Relaxation rate of a kinetically constrained spin chain

In equilibrium the sites of an infinite chain independently hold 0 or 1, with probabilities 1/2 and 1/2. Site i is redrawn at rate 1 in the surroundings 1·00, 1·11 and at rate 2 in the surroundings 0·00, 0·10, 0·11, 1·10 (the dot is site i), and is frozen otherwise. Bound the generator's gap Δ.

All bounds are rounded outwards (lower ones down, upper ones up). The percentage width comes from the printed bounds, as does the percentage after “at least”, which is rounded down.

Minus the generator is H = Σhᵢ, where hᵢ = g(1 − average over site i), and the rate g depends on the context, which is written with a dot for that site. A site with 11 on its right is always mobile, so that string can spread to free any site, and only constants are invariant.

On 2 free sites (in parentheses) between fixed ones, the slowest blocks of H are
0(00,01,10,11)10: [[1,−1,0,0], [−1,2,0,−1], [0,0,1,−1], [0,−1,−1,2]], characteristic polynomial x(x − 2)(x² − 4x + 2), eigenvalues 0, 2 − √2, 2, 2 + √2
0(00,01,10,11)11: [[2,−2,0,0], [−2,4,0,−2], [0,0,1,−1], [0,−2,−1,3]]/2, characteristic polynomial x(2x³ − 10x² + 13x − 4), eigenvalues 0, 0.449, 1.43, 3.12
1(00,01,10,11)00: [[3,−2,−1,0], [−2,4,0,−2], [−1,0,2,−1], [0,−2,−1,3]]/2, characteristic polynomial x(2x − 3)(2x² − 9x + 8), eigenvalues 0, (9 − √17)/4, 3/2, (9 + √17)/4
1(00,10)01: [[1,−1], [−1,1]]/2, eigenvalues 0, 1
1(00,01,10,11)10: [[2,−2,0,0], [−2,3,0,−1], [0,0,2,−2], [0,−1,−2,3]]/2, characteristic polynomial x(x − 2)(x² − 3x + 1), eigenvalues 0, (3 − √5)/2, 2, (3 + √5)/2
1(00,01,10,11)11: [[2,−2,0,0], [−2,3,0,−1], [0,0,1,−1], [0,−1,−1,2]]/2, characteristic polynomial x(4x³ − 16x² + 17x − 4), eigenvalues 0, 0.329, 1.26, 2.41

On 3 free sites, the slowest blocks of H are
0(000,001,010,011,100,101,110,111)11: [[4,−2,0,0,−2,0,0,0], [−2,4,0,−2,0,0,0,0], [0,0,3,−1,0,0,−2,0], [0,−2,−1,5,0,0,0,−2], [−2,0,0,0,4,−2,0,0], [0,0,0,0,−2,3,0,−1], [0,0,−2,0,0,0,3,−1], [0,0,0,−2,0,−1,−1,4]]/2, characteristic polynomial x(8x⁷ − 120x⁶ + 730x⁵ − 2314x⁴ + 4079x³ − 3934x² + 1878x − 328), eigenvalues 0, 0.387, 0.962, 1.36, 2.25, …
1(000,001,010,011,100,101,110,111)11: [[3,−2,0,0,−1,0,0,0], [−2,4,0,−2,0,0,0,0], [0,0,3,−1,0,0,−2,0], [0,−2,−1,4,0,0,0,−1], [−1,0,0,0,3,−2,0,0], [0,0,0,0,−2,3,0,−1], [0,0,−2,0,0,0,3,−1], [0,0,0,−1,0,−1,−1,3]]/2, characteristic polynomial x(x² − 3x + 1)(16x⁵ − 160x⁴ + 600x³ − 1044x² + 831x − 236), eigenvalues 0, (3 − √5)/2, 0.635, 1.33, 1.87, …
1(001,011,101,111)01: [[2,−2,0,0], [−2,3,0,−1], [0,0,2,−2], [0,−1,−2,3]]/2, characteristic polynomial x(x − 2)(x² − 3x + 1), eigenvalues 0, (3 − √5)/2, 2, (3 + √5)/2

A short certificate, checked exactly, is M = 0.29{h₁,h₂} + 0.46{h₂,h₃} + 0.25{h₃,h₄} + 0.6{h₁,h₃} + 0.4{h₂,h₄} + {h₁,h₄} + ΣᵢΣ_P aᵢ(P) g(P) Pᵢ ≥ 0, where h = Σg(P) P, with one projector P for each context:
context | g | a₁, a₂, a₃, a₄ | g − Σa
0·00 | 2 | 0.55, 0.4, 0.6, 0.13 | 0.32
0·10 | 2 | 0.1, 0.35, 0.9, 0.33 | 0.32
0·11 | 2 | 0.32, 0.59, 0.45, 0.32 | 0.32
1·00 | 1 | 0.6, 0.45, −0.35, −0.02 | 0.32
1·10 | 2 | 0.3, 0.38, 0.75, 0.25 | 0.32
1·11 | 1 | 0.03, 0.27, 0.25, 0.13 | 0.32
The anticommutators have total weight 1 at each distance up to 3, as in H², and farther terms commute and have products ≥ 0. So the translates of M add up to at most H² − 0.32H, and Δ ≥ 0.32.

Upper bounds. A test function Σₓe^(ikx)uₓ gives Δ ≤ f/S, its Dirichlet form over its variance, per site. Below, [w] is 1 where the string w occurs and 0 elsewhere. For u = [10] at k = π, f sums probability × rate × |change|² over one direction of each move that contributes: 0(1→0)00 1/16 × 1 × 1; 1(1→0)00 1/16 × 1/2 × 4; 1(1→0)10 1/16 × 1 × 1; 1(1→0)11 1/16 × 1/2 × 1. S is the Fourier sum of the covariances at all distances. The best few distinct bounds from each length of string, with k the best multiple of π/2 or π/3 for each u:
u | mean | covariance at distance 0, 1, … | k | S | f | Δ ≤
[0] | 1/2 | 1/4 | 0 | 1/4 | 5/16 | 5/4
[00] | 1/4 | 3/16, 1/16 | 0 | 5/16 | 13/32 | 13/10
[10] | 1/4 | 3/16, −1/16 | π | 5/16 | 9/32 | 9/10
[001] | 1/8 | 7/64, −1/64, −1/64 | π/3 | 7/64 | 5/32 | 10/7
[101] | 1/8 | 7/64, −1/64, 1/64 | π | 11/64 | 3/16 | 12/11
[1010] | 1/16 | 15/256, −1/256, 3/256, −1/256 | π | 25/256 | 5/32 | 8/5
[10101] | 1/32 | 31/1024, −1/1024, 7/1024, −1/1024, … | π | 51/1024 | 3/32 | 32/17
[101010] | 1/64 | 63/4096, −1/4096, 15/4096, −1/4096, … | π | 105/4096 | 33/512 | 88/35
Optimizing u on 2, 3, 7, 9 sites (2, 4, 64, 256 parameters, 0.3 s) gives Δ ≤ 0.899, 0.714, 0.6753, 0.6752 at k = π.

Lower bounds. Let εₘ be the least nonzero level of m consecutive terms with the worst fixed boundary. Terms more than 2 apart commute, so their products are ≥ 0, and ‖h‖ ≤ 2. Squaring the block and adding its translates, as Knabe did, then gives Δ ≥ (mεₘ − 2² × 2)/(m − 2), which no length below makes positive. More flexibly, a semidefinite program makes Σᵢⱼhᵢhⱼ/(m − |i − j|) − γΣhᵢ/m + Y⊗1 − 1⊗Y ≥ 0 on the block, where Y acts on the excited states of m − 1 terms, within each class of strings that they connect. Over all translates Y cancels and only distant products are missing, so H² ≥ γH and Δ ≥ γ.
m | largest matrix | εₘ ≥ | that boundary | unknowns in Y | γ | seconds
3 | 8 | 0.3819 | 1…11 | 40 | 0.421 | 0.05
4 | 16 | 0.3848 | 1…11 | 192 | 0.621 | 0.07
5 | 32 | 0.3849 | 1…11 | 832 | 0.6702 | 0.3
6 | 64 | 0.3849 | 1…11 | 3456 | 0.6739 | 8
7 | 128 | 0.3849 | 1…11 | – | not run | 0.06
8 | 256 | 0.3849 | 0…11 | – | not run | 0.2

What mattered at m = 5. Each version of that inequality is limited by a worst block state (uncertified), whose products at distance 0, 1, … add up to about the best γ, in units of its energy. With Y = 0 it has ≈0, <1, 5, 47, 48% of its energy on successive terms, whereas Y forces equal shares.
version | % of its energy in the leading contexts | products by distance | γ
Y = 0 | 1·11: 65, 0·11: 31, 0·00: 2, 1·00: 2, the rest: <1 | 1.336, −1.066, −0.142, 0.001, ≈0 | 0.128
no products beyond distance 2 | 1·11: 32, 0·11: 24, 1·10: 12, 1·00: 12, the rest: 20 | 1.566, −0.636, −0.416 | 0.514
full | 1·11: 33, 1·00: 23, 0·00: 15, 1·10: 12, the rest: 17 | 1.442, −0.369, −0.470, 0.051, 0.017 | 0.6702

So 0.6739 ≤ Δ ≤ 0.6752, a width of 0.19% of the upper bound. The level ε₈ ≤ 0.3850, with ≈0, ≈0, ≈0, ≈0, ≈0, 1, 45, 54% of its energy on successive terms (averaged over its degenerate states), lies at least 42% below Δ: the ends put it inside the bulk gap.